Weighted clusters for the spin-1/2 Heisenberg model in a field on the square-octagon lattice with the diameters of its octagons, J = (1, 1, 1), h = 0.8

Spins 1/2 sit on the infinite square-octagon lattice with the diameters of its octagons. Its 2D cell has four sites (A1 to A4), and A4(0,−1) is A4 shifted by (0,−1) cells. Each cell's ten bonds form three symmetry classes:
class 1, J₁ = 1: A1–A2, A1–A3, A2–A4, A3–A4 (making squares)
class 2, J₂ = 1: A1–A4(0,−1), A2–A3(1,0) (making dimers)
class 3, J₃ = 1: A1–A4(1,−1), A1–A4(−1,−1), A2–A3(1,1), A2–A3(1,−1) (diameters, making chains)
H = Σ J Sᵢ·Sⱼ − h Σ Sᶻᵢ counts each bond once, with h = 0.8 and ħ = 1. Bound the ground-state energy per site, e.

Bounds are rounded outwards (lower ones down, upper ones up). Unless stated otherwise, gaps and percentages come from the printed numbers.

Let c₁, c₂, c₃ be the means of ⟨S·S⟩ over each class and m that of ⟨Sᶻ⟩ over the sites. Then e = c₁ + 0.5 c₂ + c₃ − 0.8 m. Let each bond take the field 0.16 |J| from each end. One bond splits by its total Sᶻ, with levels −0.75, 0.25, 0.09, 0.41. Term by term, e ≥ −(5/2) × 0.75 = −1.8750.

Any state bounds e from above. These repeat a unit along the given cell vectors, perhaps with commuting or disjoint gates on top, so that interval arithmetic can evaluate them on the infinite lattice.
optimized unit | repeated by | e ≤
16 unentangled spins | (2,0) (0,2) | −0.5641
16 spins with 40 commuting gates exp(−iθSᶻSᶻ), one a bond, in local axes | (2,0) (0,2) | −0.6937
one 16-site cluster | (2,0) (0,2) | −0.6546
one 16-site cluster joined by four 4-site gates | (2,0) (0,2) | −0.7021

For Anderson's cluster bound, spread one cell's total couplings, 4 for c₁, 2 for c₂, 4 for c₃ and −3.2 for m, over the matching terms in a cluster, to make an operator W. Averaged over its symmetry copies, ⟨W⟩ = 4e in the ground state, so e ≥ λ/4 for its lowest eigenvalue λ. The weights can be tuned, and other terms added with weights that cancel over equivalent places, since neither changes that average. These are five of 38 clusters tried with tuned weights, each the best trade-off of bound and simplicity in its size range, except II, picked as a weaker contrast:
I, A1 with its five neighbours and one further site: A1, A4(0,−1), A2, A3, A4, A4(1,−1), A4(−1,−1)
II, a square with four of its twelve neighbours: A1, A2, A3(1,−1), A4(1,−1), A1(1,0), A2(0,−1), A3(1,0), A4(0,−1)
III, A1 with its five neighbours and three further sites: A1, A4(0,−1), A2, A3, A4, A4(1,−1), A4(−1,−1), A2(−1,1), A3(1,1)
IV, A1 with its five neighbours and six further sites: A1, A4(0,−1), A2, A3, A4(1,−1), A4(−1,−1), A2(−1,−1), A3(1,−1), A2(0,−1), A3(0,−1), A2(−1,0), A3(1,0)
V, a class-2 bond with its eight neighbours and four further sites: A1, A4(0,−1), A2, A3, A2(0,−1), A3(0,−1), A1(1,0), A1(−1,0), A4(1,−1), A4(−1,−1), A2(−1,0), A3(1,0), A2(−1,−1), A3(1,−1)

The table has certified lower bounds on e, with the number of free weights in brackets. The gap is from a row's best bound to the best trial state's energy, relative to that energy's magnitude, 0.7021.
cluster | sites | bonds by class | equal weights | tuned weights | added pair terms | added three-site terms | gap | seconds
I | 7 | 4+1+2 | −1.1241 | −0.9009 (5) | −0.8968 (9) | −0.8963 (16) | 28% | 0.4
II | 8 | 4+4+4 | −1.0176 | none free | none free | none free | 45% | 0.3
III | 9 | 4+1+4 | −1.0881 | −0.8992 (7) | −0.8936 (19) | −0.8916 (58) | 27% | 2
IV | 12 | 6+5+6 | −0.9796 | −0.8511 (12) | −0.8072 (50) | not run | 15% | 7
V | 14 | 8+7+8 | −0.9228 | −0.8174 (7) | −0.8015 (27) | not run | 14% | 11
On V, tuned weights close 48% of the gap from −0.9228 and added pair terms 7.2%. The 7 sites of I beat the 8 of II by 0.1213.

Number the sites of V from 1 to 14. Each row's terms share its weight evenly.
for | terms | equal weight | mean in a ground state of that W | tuned weight
c₁ | 1–3, 1–4, 2–5, 2–6 | 2 | −0.333 | 3.34
c₁ | 7–12, 8–11, 9–14, 10–13 | 2 | −0.484 | 0.66
c₂ | 1–2 | 2/7 | −0.017 | 1.04
c₂ | 3–12, 4–11, 5–14, 6–13 | 8/7 | −0.161 | 0.68
c₂ | 7–9, 8–10 | 4/7 | 0.026 | 0.28
c₃ | 1–9, 1–10, 2–7, 2–8 | 2 | −0.363 | 3.62
c₃ | 3–14, 4–13, 5–12, 6–11 | 2 | −0.464 | 0.38
m | 1, 2 | −16/35 | −0.158 | −1.58
m | 3, 4, 5, 6 | −32/35 | 0.258 | −0.6
m | 7, 8, 9, 10 | −32/35 | 0.234 | −0.72
m | 11, 12, 13, 14 | −32/35 | −0.163 | −0.3
Equal weights let m be −0.163 on site 11 but 0.258 on the equivalent site 3. Tuning gives these two terms the weights −0.075 and −0.15, and both means become 0.055 in a mixture of the tuned W's lowest states. For total Sᶻ = −2, −1, 0, 1, 2, W's lowest levels are −2.9013, −3.1465, −3.2702, −3.2702, −3.2163, and no other sector goes below the least of them. With these rounded weights, interval Cholesky factorization proves W ≥ −3.2702, so e ≥ −0.8176. The table's −0.8174 comes from a separate certificate, with the weights tuned to seven decimals.

That optimum still tells apart operators that the lattice makes equivalent. Added terms equalize the sets (a), (b) and (c) in turn, each the best of up to four tried, using seven of the 20 further free weights.
set | added terms | mean just before its turn | weight
(a) | SˣSˣ + SʸSʸ on 1–5, 1–6, 2–3, 2–4 | 0.048 | 0.66
(a) | SˣSˣ + SʸSʸ on 1–11, 1–12, 2–13, 2–14 | 0.007 | −0.09
(a) | SˣSˣ + SʸSʸ on 3–7, 4–8, 5–9, 6–10 | −0.048 | −0.41
(a) | SˣSˣ + SʸSʸ on 7–14, 8–13, 9–12, 10–11 | −0.020 | −0.16
(b) | Sᶻ₁Sᶻ₅, Sᶻ₁Sᶻ₆, Sᶻ₂Sᶻ₃, Sᶻ₂Sᶻ₄ | 0.040 | 0.72
(b) | Sᶻ₁Sᶻ₁₁, Sᶻ₁Sᶻ₁₂, Sᶻ₂Sᶻ₁₃, Sᶻ₂Sᶻ₁₄ | 0.004 | 0.04
(b) | Sᶻ₅Sᶻ₉, Sᶻ₆Sᶻ₁₀, Sᶻ₃Sᶻ₇, Sᶻ₄Sᶻ₈ | −0.036 | −0.52
(b) | Sᶻ₇Sᶻ₁₄, Sᶻ₈Sᶻ₁₃, Sᶻ₁₀Sᶻ₁₁, Sᶻ₉Sᶻ₁₂ | −0.004 | −0.24
(c) | SˣSˣ + SʸSʸ on 1–13, 1–14, 2–11, 2–12 | 0.156 | −0.55
(c) | SˣSˣ + SʸSʸ on 3–9, 4–10, 5–7, 6–8 | 0.191 | 0.55
The eleven earlier weights are now 3.86, 0.14, 1.55, 0.27, 0.18, 3.85, 0.15, −1.83, −0.59, −0.6, −0.18. With this rounding, W ≥ −3.2116, so e ≥ −0.8029, a gain of 0.0147. With unrounded weights, the three steps bring 41%, 43% and 15% of the gain (99% in all, owing to rounding). The table's −0.8015 comes from a separate certificate, with all 27 free weights tuned to seven decimals.

The best lower bound is the table's entry for V with added pair terms, whose certificate isn't printed. So −0.8015 ≤ e ≤ −0.7021, which is 0.1380 to 0.2374 below the unentangled state's −0.5641. Diagonalizing 16 sites with periods (2,−2) (1,1) gives an uncertified −0.6219, which the upper bound rules out for the infinite lattice.
uncertified mean | optimum of cluster V | best trial state | difference × coefficient in e
c₁ | −0.3296 | −0.2818 | 0.0478
c₂ | −0.1358 | −0.1221 | 0.0069
c₃ | −0.3624 | −0.3064 | 0.0560
m | 0.0519 | 0.0662 | −0.0114
The last column adds up to 0.0993, which differs from cluster V's gap of 0.0994 owing to rounding.

Retuning cluster IV, without added terms, at other values of h gives these bounds, beside its uncertified means:
h | e ≥ | c₁ | c₂ | c₃ | m
0.2 | −0.8279 | −0.33 | −0.22 | −0.38 | 0.01
0.4 | −0.8323 | −0.33 | −0.22 | −0.38 | 0.03
0.6 | −0.8399 | −0.33 | −0.22 | −0.37 | 0.05
1 | −0.8651 | −0.32 | −0.21 | −0.36 | 0.08
1.2 | −0.8813 | −0.32 | −0.21 | −0.36 | 0.08
1.6 | −0.9205 | −0.30 | −0.19 | −0.34 | 0.11
Used as a trial state at another h, the original ground state has energy e + (−m)(h − 0.8), which can't be below that row's bound. Since e ≤ −0.7021, h = 1.6 gives m ≤ (−0.9205 + 0.7021)/(−0.8) ≤ 0.273 and h = 0.2 gives m ≥ (−0.8279 + 0.7021)/0.6 ≥ −0.210.